Finite-size gap criteria for a 4-state chain with a matrix-product ground state

On an infinite chain with the states |0⟩, |1⟩, |2⟩, |3⟩, Ω has amplitudes ⋯A(s₁)A(s₂)⋯, where
A(0) = [[2,−1], [2,0]]
A(1) = [[2,−2], [2,1]]
A(2) = [[1,−3], [−2,1]]
A(3) = [[1,1], [−2,0]]
In H = Σhᵢ, each h projects 2 adjacent sites on the kernel of their density matrix in Ω. Bound the bulk gap Δ.

All bounds are rounded outwards (lower ones down, upper ones up). The percentage width comes from the printed bounds, as does the percentage after “at least”, which is rounded down.

The entries of A(s₁)A(s₂) give the 2-site states that occur in Ω:
(1,1): 2|00⟩ + 2|01⟩ + 4|02⟩ + 4|03⟩ + 6|12⟩ + 6|13⟩ − 4|20⟩ − 4|21⟩ + 7|22⟩ + 7|23⟩ + 4|30⟩ + 4|31⟩ − |32⟩ − |33⟩
(1,2): −2|00⟩ − 5|01⟩ − 7|02⟩ + 2|03⟩ − 2|10⟩ − 6|11⟩ − 8|12⟩ + 2|13⟩ − |20⟩ − 5|21⟩ − 6|22⟩ + |23⟩ − |30⟩ − |31⟩ − 2|32⟩ + |33⟩
(2,1): 4|00⟩ + 4|01⟩ + 2|02⟩ + 2|03⟩ + 6|10⟩ + 6|11⟩ − 2|20⟩ − 2|21⟩ − 4|22⟩ − 4|23⟩ − 4|30⟩ − 4|31⟩ − 2|32⟩ − 2|33⟩
(2,2): −2|00⟩ − 4|01⟩ − 6|02⟩ + 2|03⟩ − 2|10⟩ − 3|11⟩ − 5|12⟩ + 2|13⟩ + 2|20⟩ + 5|21⟩ + 7|22⟩ − 2|23⟩ + 2|30⟩ + 4|31⟩ + 6|32⟩ − 2|33⟩
They span 4 of 16 dimensions. Products of length 1 span all 2×2 matrices and 2 sites have exactly 4 zero-energy states. So on any longer stretch those differ only by their end indices, and Ω is the infinite chain's only one. The range of h is the orthogonal complement, spanned by these vectors:
|00⟩ + |03⟩ − |10⟩ − |13⟩
|20⟩ + |23⟩ − |30⟩ − |33⟩
|00⟩ − |10⟩ − |23⟩ + |31⟩ − |32⟩
|01⟩ − |02⟩ − |13⟩ + |23⟩ − |33⟩
|00⟩ − |02⟩ + |12⟩ − |22⟩ + |30⟩ + |32⟩
|03⟩ − |11⟩ + |12⟩ + |21⟩ − |22⟩ − |33⟩
|10⟩ − |11⟩ + |20⟩ + |22⟩ − |31⟩ − |32⟩
|00⟩ + |02⟩ − |03⟩ + |10⟩ − |11⟩ − |12⟩ + |31⟩
|00⟩ − |10⟩ − |20⟩ + |21⟩ − |22⟩ + |30⟩ − |33⟩
|03⟩ + |10⟩ + |20⟩ + |21⟩ − |22⟩ + |23⟩ + |30⟩
|00⟩ + |01⟩ + |02⟩ − |10⟩ − |12⟩ + |13⟩ + |20⟩ − |22⟩ + |30⟩ + |32⟩
|02⟩ − |03⟩ − |12⟩ − |21⟩ − |23⟩ + 2|30⟩ − |33⟩

H² is H plus anticommutators, and only those of overlapping terms can be negative. Projectors obey {h₁,h₂} ≥ −c(h₁ + h₂), where c² is the largest eigenvalue x < 1 of h₁h₂. Its distinct blocks with such an x above 0:
On the 64 states connected to |000⟩ h₁ and h₂ have ranks 48 and 48; x = 0.661
So c ≤ 0.814: H² ≥ (1 − 2c)H has coefficient −0.628 and fails.

Finite-size criteria. Let εₘ be the least nonzero level of m consecutive terms. Here ε₄ ≥ 0.1577, so for weights wⱼ the translates of (Σwⱼhⱼ)² sum to at least ε₄(Σwⱼ)²H/4, by Cauchy–Schwarz. That sum counts the products of terms n apart with weight qₙ = Σwⱼwⱼ₊ₙ. Compared with q₁H², it lacks only products of commuting terms, which are ≥ 0, and h² = h bounds its excess.
Knabe's flat weights: w = (1, 1, 1, 1), q = (4, 3, 2, 1), so 3H² + H ≥ (4²/4)·0.1577H, which is empty unless ε₄ > 1/4.
Gosset and Mozgunov's j(m + 1 − j): w = (2, 3, 3, 2), q = (26, 21, 12, 4), so 21H² + 5H ≥ (10²/4)·0.1577H, which is empty unless ε₄ > 1/5.

The transfer map E(X) = ΣA(s)XA(s)ᵀ is [[10,−8,−8,15], [4,3,−2,−5], [4,−2,3,−5], [16,0,0,2]] on X₁₁,X₁₂,X₂₁,X₂₂. From (x − 5)(x − 22)(x² + 9x + 54) = 0 its top eigenvalue is λ = 22, with left eigenvector L = [[84,−32], [−32,79]] and right R = diag(5, 4). The next in modulus is 7.35e^(±0.71πi), so the correlation length is 0.912.

One site has density matrix [[579,695,179,−189], [695,1038,638,−305], [179,638,1687,376], [−189,−305,376,744]]/4048. A single mode Σₓe^(ikx)(Oₓ − ⟨O⟩)Ω is orthogonal to Ω, so Δ is at most its energy f/S, where f and S are the Fourier sums over all x of ⟨O₀†HOₓ⟩ and of the connected Cₓ = ⟨O₀†Oₓ⟩. Cₓ and S come from unrounded values. The 9 best distinct bounds from the |s⟩⟨t|, with k the best multiple of π/2 or π/3 for each O:
O | ⟨O⟩ | C₀, C₁, C₂ | f | k | S | Δ ≤
|1⟩⟨2| | 29/184 | 0.392, −0.0268, 0.00422 | 0.503 + 0.00854 cos k | π | 0.443 | 1.12
|1⟩⟨3| | −0.0753 | 0.178, 0.0365, −0.00171 | 0.1989 + 0.02960 cos k | 0 | 0.2557 | 0.894
|2⟩⟨0| | 0.0442 | 0.141, −0.0192, −0.000204 | 0.13566 − 0.010480 cos k | π | 0.17485 | 0.836
|2⟩⟨1| | 29/184 | 0.232, −0.0268, 0.00422 | 0.2233 + 0.01320 cos k | π | 0.2829 | 0.743
|2⟩⟨2| | 0.417 | 0.243, 0.0346, −0.00939 | 0.306 + 0.0568 cos k | π/2 | 0.264 | 1.16
|2⟩⟨3| | 47/506 | 0.175, −0.0196, 0.0275 | 0.1446 − 0.02365 cos k | π | 0.2840 | 0.593
|3⟩⟨0| | −0.0467 | 0.141, 0.0124, 0.000678 | 0.194 + 0.0209 cos k | 0 | 0.169 | 1.28
|3⟩⟨1| | −0.0753 | 0.251, 0.0365, −0.00171 | 0.3547 + 0.05187 cos k | 0 | 0.3283 | 1.24
|3⟩⟨2| | 47/506 | 0.408, −0.0196, 0.0275 | 0.565 + 0.0401 cos k | π | 0.517 | 1.02
Optimizing a plane wave of one tensor B that replaces the A's on 1, 2, 3, 4 sites (12, 48, 192, 768 parameters, 4 s) gives Δ ≤ 0.158, 0.150, 0.1494, 0.1494 at k = 13π/16.

The lower bounds from each length follow, but no length makes a finite-size criterion positive. A semidefinite program also finds a γ for which H² − γH splits into positive m-term pieces and positive distant products, so Δ ≥ γ.
m | largest matrix | εₘ ≥ | unknowns in the program | γ | seconds
2 | 64 | 0.1866 | 78 | 0.0220 | 0.04
3 | 256 | 0.1657 | 1830 | 0.1394 | 4
4 | 1024 | 0.1577 | – | not run | 1

So 0.1394 ≤ Δ ≤ 0.1494, a width of 6.7% of the upper bound. The level ε₄ exceeds Δ by at least 5.5%.

Multiplying A(1) by t and rebuilding h gives these brackets, from γ on 3 terms and B on 3 sites:
t | correlation length | Δ
1/3 | 1.23 | 0.0951 to 0.109
1/2 | 1.10 | 0.113 to 0.121
1 | 0.912 | 0.139 to 0.150
2 | 2.41 | 0 to 0.0291
3 | 4.83 | 0 to 0.00830